Sums of squares for the gap of a qubit chain with a matrix-product ground state

On an infinite chain with the states |0⟩, |1⟩, Ω has amplitudes ⋯A(s₁)A(s₂)⋯, where
A(0) = [[0,3], [−2,0]]
A(1) = [[3,2], [0,0]]
In H = Σhᵢ, each h projects 3 adjacent sites on the kernel of their density matrix in Ω. Bound the bulk gap Δ.

All bounds are rounded outwards (lower ones down, upper ones up). The percentage width comes from the printed bounds, as does the percentage after “at least”, which is rounded down.

The entries of A(s₁)A(s₂)A(s₃) give the 3-site states that occur in Ω:
(1,1): −18|001⟩ − 18|100⟩ − 12|101⟩ − 12|110⟩ + 27|111⟩
(1,2): −18|000⟩ − 12|001⟩ − 12|100⟩ − 8|101⟩ + 27|110⟩ + 18|111⟩
(2,1): 12|000⟩ + 8|010⟩ − 18|011⟩
(2,2): −18|010⟩ − 12|011⟩
They span 4 of 8 dimensions. Products of length 2 span all 2×2 matrices and 3 sites have exactly 4 zero-energy states. So on any longer stretch those differ only by their end indices, and Ω is the infinite chain's only one. The range of h is the orthogonal complement, spanned by these vectors:
|001⟩ − |100⟩
2|001⟩ + |100⟩ + 2|111⟩
|001⟩ + |100⟩ − 3|101⟩
35|000⟩ − 2|001⟩ − 12|010⟩ + 18|011⟩ − 2|100⟩ − 3|101⟩ + 18|110⟩ + 4|111⟩

The transfer map E(X) = ΣA(s)XA(s)ᵀ is [[9,6,6,13], [0,0,−6,0], [0,−6,0,0], [4,0,0,0]] on X₁₁,X₁₂,X₂₁,X₂₂. From (x + 6)(x + 4)(x − 6)(x − 13) = 0 its top eigenvalue is λ = 13, with left eigenvector L = [[19,6], [6,19]] and right R = diag(13, 4). The next in modulus is 6, so the correlation length is 1.29.

One site has density matrix [[1672,−12], [−12,2527]]/4199. A single mode Σₓe^(ikx)(Oₓ − ⟨O⟩)Ω is orthogonal to Ω, so Δ is at most its energy f/S, where f and S are the Fourier sums over all x of ⟨O₀†HOₓ⟩ and of the connected Cₓ = ⟨O₀†Oₓ⟩. Cₓ and S come from unrounded values. Leaving out each O that repeats a bound:
O | ⟨O⟩ | C₀, C₁, C₂ | f | k | S | Δ ≤
|0⟩⟨0| | 88/221 | 0.240, 0.0545, −0.0168 | 0.44358 + 0.32303 cos k − 0.052846 cos 2k | π | 0.082299 | 0.823
|0⟩⟨1| | −12/4199 | 0.602, 0.0185, 0.141 | 0.638 + 0.161 cos k − 0.0235 cos 2k | π | 0.972 | 0.467
|1⟩⟨0| | −12/4199 | 0.398, 0.0185, 0.141 | 0.591 + 0.105 cos k + 0.170 cos 2k | π | 0.769 | 0.854
Optimizing a plane wave of one tensor B that replaces the A's on 1, 2, 3, 4, 5, 6 sites (4, 8, 16, 32, 64, 128 parameters, 0.08 s) gives Δ ≤ 0.4526, 0.4524, 0.45208, 0.45208, 0.45206, 0.45206 at k = π.

A short certificate, checked exactly, is M = 0.5{h₁,h₂} + 0.5{h₂,h₃} + {h₁,h₃} + 0.35h₁ + 0.1h₂ + 0.31h₃ ≥ 0, with h² = h. The anticommutators have total weight 1 at each distance up to 2, as in H², and farther terms commute and have products ≥ 0. So the translates of M add up to at most H² − 0.24H, and Δ ≥ 0.24.

Lower bounds. Let εₘ be the least nonzero level of m consecutive terms with open ends. Terms more than 2 apart commute, so their products are ≥ 0, and ‖h‖ ≤ 1. Squaring the block and adding its translates, as Knabe did, then gives Δ ≥ (mεₘ − 2²)/(m − 2), which no length below makes positive. More flexibly, a semidefinite program makes Σᵢⱼhᵢhⱼ/(m − |i − j|) − γΣhᵢ/m + Y⊗1 − 1⊗Y ≥ 0 on the block, where Y acts on the excited states of m − 1 terms, within each class of strings that they connect. Over all translates Y cancels and only distant products are missing, so H² ≥ γH and Δ ≥ γ.
m | largest matrix | εₘ ≥ | unknowns in Y | γ | seconds
3 | 32 | 0.6643 | 78 | 0.4441 | 0.03
4 | 64 | 0.6177 | 406 | 0.4469 | 0.1
5 | 128 | 0.5671 | 1830 | 0.45131 | 2
6 | 256 | 0.5477 | – | not run | 0.04
7 | 512 | 0.5248 | – | not run | 0.2

What mattered at m = 5. Each version of that inequality is limited by a worst block state (uncertified), whose products at distance 0, 1, … add up to about the best γ, in units of its energy. With Y = 0 it has 21, 8, 42, 8, 21% of its energy on successive terms, whereas Y forces equal shares.
version | products by distance | γ
Y = 0 | 1.000, −0.117, −0.562, 0.001, 0.0004 | 0.321
no products beyond distance 2 | 1.000, −0.109, −0.444 | 0.4466
full | 1.000, −0.112, −0.438, 0.001, 0.001 | 0.45131

So 0.45131 ≤ Δ ≤ 0.45206, a width of 0.17% of the upper bound. The level ε₇ exceeds Δ by at least 16%. A ring of 14 sites has gap 0.452 (uncertified).